Three proposed lower bounds for three attracting masses, 1, 2 and 5

In the 3D continuum (ħ = 1), three particles with masses 1, 2 and 5 have
H = p₁²/2 + p₂²/4 + p₃²/10 − 1/r₁₂ − 1/r₁₃ − 5/r₂₃.
E is the bottom of the spectrum at zero total momentum.
Test these claims.
(a) The local energy of exp(−2r₁₂/3 − 5r₁₃/6 − 50r₂₃/7) is −521/28 − (5/9)·cos θ₁ − (50/21)·cos θ₂ − (25/21)·cos θ₃, with θᵢ the angle at i. A triangle's cosines sum to at most 3/2, at 60°, so E ≥ −521/28 − (5/9 + 50/21 + 25/21)/2.
(b) The local energy of exp(−r₁₂/3 − 5r₁₃/12 − 25r₂₃/7) is at least its value for a large triangle, where the 1/r terms vanish and no cosine exceeds 1: E ≥ (−1/3 − 5/12 − 125/7 − 5/9 − 50/21 − 25/21)/4.
(c) Pair 23 has at least −125/7, and particle 1, with reduced mass 7/8, is bound best when the pair is one point, so E ≥ −125/7 − (7/8)·2²/2.

Final and intermediate bounds are rounded outwards (lower ones down, upper ones up) unless marked otherwise, with their coefficients rounded in the safe direction. Gaps come from the printed bounds.

1. A trial state. Any state's mean energy bounds E from above. Put r₁₂ = x + y, r₁₃ = x + z, r₂₃ = y + z, with volume r₁₂r₁₃r₂₃ dx dy dz. For the weight exp(−αx − βy − γz), let Π = αβγ. In units of 1/Π³, the overlap (the integral of 1) is 2(α + β + γ)(αβ + αγ + βγ) − 4Π, and the integral of 1/r₁₂ is 2α²β² + (α + β + γ)Π. By parts, ψ = e^(−F) has ⟨p²⟩ = ⟨∇²F⟩/2. Take ψ = exp(−r₁₂/2 − r₁₃ − 11r₂₃/2).
ψ² has (α, β, γ) = (3, 12, 13), Π = 468 and overlap 2·28·231 − 4·468 = 11064. 1/r₁₂ gives 2·36² + 13104 = 15696, 1/r₁₃ gives 2·39² + 13104 = 16146 and 1/r₂₃ gives 2·156² + 13104 = 61776.
Then p₁² gives (1/2)·15696 + 16146 = 23994, p₂² gives (1/2)·15696 + (11/2)·61776 = 347616 and p₃² gives 16146 + (11/2)·61776 = 355914. The kinetic energy is (1/2)·23994 + (1/4)·347616 + 0.1·355914 = 134492.4 and the net attraction is 15696 + 16146 + 5·61776 = 340722.
Multiplying the exponents by λ gives ⟨H⟩ ≤ 12.156λ² − 30.795λ. At λ ≈ 1.267, E ≤ −30.795²/(4·12.156) ≤ −19.50.

2. A bound that holds. Each of these momenta is conjugate to its pair's separation, and is squared using p₁ + p₂ + p₃ = 0:
k₁₂ = 0.96p₁ − p₂/25, k₁₂² = 0.96p₁² + p₂²/25 − 0.0384p₃²
k₁₃ = p₁, k₁₃² = p₁²
k₂₃ = 0.68p₂ − 0.32p₃, k₂₃² = −0.2176p₁² + 0.68p₂² + 0.32p₃²
The kinetic energy is at least 0.306k₁₂² + 0.282k₁₃² + 0.349k₂₃², term by term:
p₁²: 0.96·0.306 + 0.282 − 0.2176·0.349 ≤ 1/2
p₂²: 0.04·0.306 + 0.68·0.349 ≤ 1/4
p₃²: −0.0384·0.306 + 0.32·0.349 ≤ 0.1
As ak² − g/r ≥ −g²/(4a), E ≥ −(1/0.306 + 1/0.282 + 25/0.349)/4 ≥ −19.62.

3. The claims.
(a) comes to −20.67 (rounded up). That's true, as E ≥ −19.61, but the argument fails. With unequal weights the equilateral triangle isn't the worst: the cosine terms reach 50/21 + 25/21 − 5/9 ≈ 3.016, not 2.063.
(b) comes to −5.69 (rounded down), and is false: the trial state lies at least 13.81 below it. Those exponents are half the cusp values, so −1/(2r₁₂) − 1/(2r₁₃) − 5/(2r₂₃) is left over and the local energy has no lower bound.
(c) comes to −19.61 (rounded down), and is sound. In Jacobi coordinates the kinetic energy has no cross term, and at fixed r₂₃ the outer part can be shared as 1 : 1 between two atoms.

Result: −19.61 ≤ E ≤ −19.50. Relative to the trial state's total binding, 19.50, the gaps are 0.62% (shared kinetic energy) and 0.56% (claim (c)).